A one-dimensional mixture of three Bose gases and one Fermi gas with contact repulsion

Spinless particles fill an infinite line, with ħ = 1, total density 1 and pair potentials λc δ(x − x′). We bound the ground-state energy per particle, E, at λ = 0.05, 0.2, 1 and 5.

Species | Density | Mass | c with A | c with B | c with C | c with D
A (boson) | 0.2 | 1 | 8 | 5 | 1 | 1
B (boson) | 0.1 | 2 | 5 | 5 | 1 | 4
C (boson) | 0.5 | 5 | 1 | 1 | 8 | 1
D (fermion) | 0.2 | 1 | 1 | 4 | 1 | –

Bounds on E and e(γ) are rounded outwards (lower ones down, upper ones up). Gaps come from the printed numbers.

A Lieb–Liniger gas of density n, inverse mass μ and coupling g has the energy density μn³e(γ)/2, with γ = g/(μn). Here e rises from γ at weak coupling to π²/3, and is enclosed from its integral equation, at the unrounded γ. The lowest state of any symmetry is bosonic, so this is a lower bound for any set of species that share μ and g. Split H into such pieces, where the μ's of those that hold a species add to at most its 1/mass, and the g's of those that hold a pair to at most its λc. The pieces' energies add to a lower bound. Like fermions never meet, so their coupling counts as ∞.

λ | Piece | n | μ | g | γ | e(γ) ≥ | Energy
0.05 | ABCD | 1 | 0.052 | 0.05 | 0.962 | 0.6201 | 0.01612
0.05 | AB | 0.3 | 0.448 | 0.2 | 1.49 | 0.8574 | 0.00519
0.05 | A | 0.2 | 0.5 | 0.15 | 1.50 | 0.8622 | 0.00172
0.05 | C | 0.5 | 0.148 | 0.35 | 4.73 | 1.722 | 0.01593
0.05 | D | 0.2 | 0.948 | ∞ | ∞ | 3.289 | 0.01247
So E ≥ 0.0514. Unused coupling: BD 0.15.
0.2 | ABCD | 1 | 0.099 | 0.2 | 2.02 | 1.057 | 0.0523
0.2 | AB | 0.3 | 0.401 | 0.8 | 6.65 | 2.001 | 0.0108
0.2 | A | 0.2 | 0.5 | 0.6 | 6.00 | 1.918 | 0.0038
0.2 | C | 0.5 | 0.101 | 1.4 | 27.7 | 2.864 | 0.0181
0.2 | D | 0.2 | 0.901 | ∞ | ∞ | 3.289 | 0.0119
So E ≥ 0.096. Unused coupling: BD 0.6.
1 | ABCD | 1 | 0.2 | 1 | 5.00 | 1.768 | 0.1768
1 | AB | 0.3 | 0.25 | 3 | 40.0 | 2.984 | 0.0101
1 | BD | 0.3 | 0.05 | 0.994 | 66.3 | 3.100 | 0.0021
1 | A | 0.2 | 0.55 | 4 | 36.4 | 2.956 | 0.0065
1 | D | 0.2 | 0.75 | ∞ | ∞ | 3.289 | 0.0099
So E ≥ 0.205. Unused coupling: AB 1, BB 0.006, BD 2.006, CC 7.
5 | ABCD | 1 | 0.2 | 3.4 | 17.0 | 2.641 | 0.2641
5 | ABD | 0.5 | 0.3 | 0.98 | 6.53 | 1.987 | 0.0373
5 | AD | 0.4 | 0.36 | 0.62 | 4.31 | 1.645 | 0.0190
5 | A | 0.2 | 0.14 | 35 | 1250 | 3.279 | 0.0018
5 | D | 0.2 | 0.14 | ∞ | ∞ | 3.289 | 0.0018
So E ≥ 0.324. Unused coupling: AB 20.62, AC 1.6, BB 20.62, BC 1.6, BD 15.62, CC 36.6, CD 1.6.

From above, a group of species shares one Lieb–Liniger wavefunction, with μ averaged over its particles and g over its pairs. Groups that overlap are independent, and add the mean field λc n n′ for each two of their species. Separate domains divide the line; n is then the density inside one, and its energy is weighted by its share.

λ | Group | Domain (share) | n | μ | g | γ | e(γ) ≤ | Energy
0.05 | AB | 1 (1) | 0.3 | 5/6 | 19/60 | 1.27 | 0.7633 | 0.00859
0.05 | C | 1 (1) | 0.5 | 0.2 | 0.4 | 4.00 | 1.585 | 0.01981
0.05 | D | 1 (1) | 0.2 | 1 | ∞ | ∞ | 3.290 | 0.01316
Mean field adds 0.01850, so E ≤ 0.0601.
0.2 | AB | 1 (1) | 0.3 | 5/6 | 19/15 | 5.07 | 1.780 | 0.0200
0.2 | C | 1 (1) | 0.5 | 0.2 | 1.6 | 16.0 | 2.609 | 0.0326
0.2 | D | 1 (1) | 0.2 | 1 | ∞ | ∞ | 3.290 | 0.0132
Mean field adds 0.0740, so E ≤ 0.140.
1 | A | 1 (0.87) | 20/87 | 1 | 8 | 34.8 | 2.944 | 0.0156
1 | C | 1 (0.87) | 50/87 | 0.2 | 8 | 69.6 | 3.109 | 0.0513
1 | D | 1 (0.87) | 20/87 | 1 | ∞ | ∞ | 3.290 | 0.0174
1 | B | 2 (0.13) | 10/13 | 0.5 | 5 | 13.0 | 2.486 | 0.0368
Mean field adds 0.2759, so E ≤ 0.397.
5 | A | 1 (0.26) | 10/13 | 1 | 40 | 52.0 | 3.052 | 0.1806
5 | B | 2 (0.1) | 1 | 0.5 | 25 | 50.0 | 3.043 | 0.0761
5 | C | 3 (0.38) | 25/19 | 0.2 | 40 | 152 | 3.205 | 0.2774
5 | D | 4 (0.26) | 10/13 | 1 | ∞ | ∞ | 3.290 | 0.1947
So E ≤ 0.729.

Method | λ = 0.05 | λ = 0.2 | λ = 1 | λ = 5
E ≥, pieces of one species (0.03 s per λ) | 0.0376 | 0.055 | 0.065 | 0.067
E ≥, pieces of up to two species (0.09 s) | 0.0485 | 0.084 | 0.139 | 0.184
E ≥, pieces of up to three species (0.2 s) | 0.0503 | 0.092 | 0.175 | 0.268
E ≥, pieces of up to four species (0.2 s) | 0.0514 | 0.096 | 0.205 | 0.324
E ≤, all independent | 0.0612 | 0.150 | 0.536 | 2.418
E ≤, one group | 0.9048 | 0.905 | 0.905 | 0.905
E ≤, all apart | 0.2101 | 0.406 | 0.635 | 0.729
E ≤, best grouping | 0.0601 | 0.140 | 0.397 | 0.729
best gap/upper bound | 14% | 31% | 48% | 56%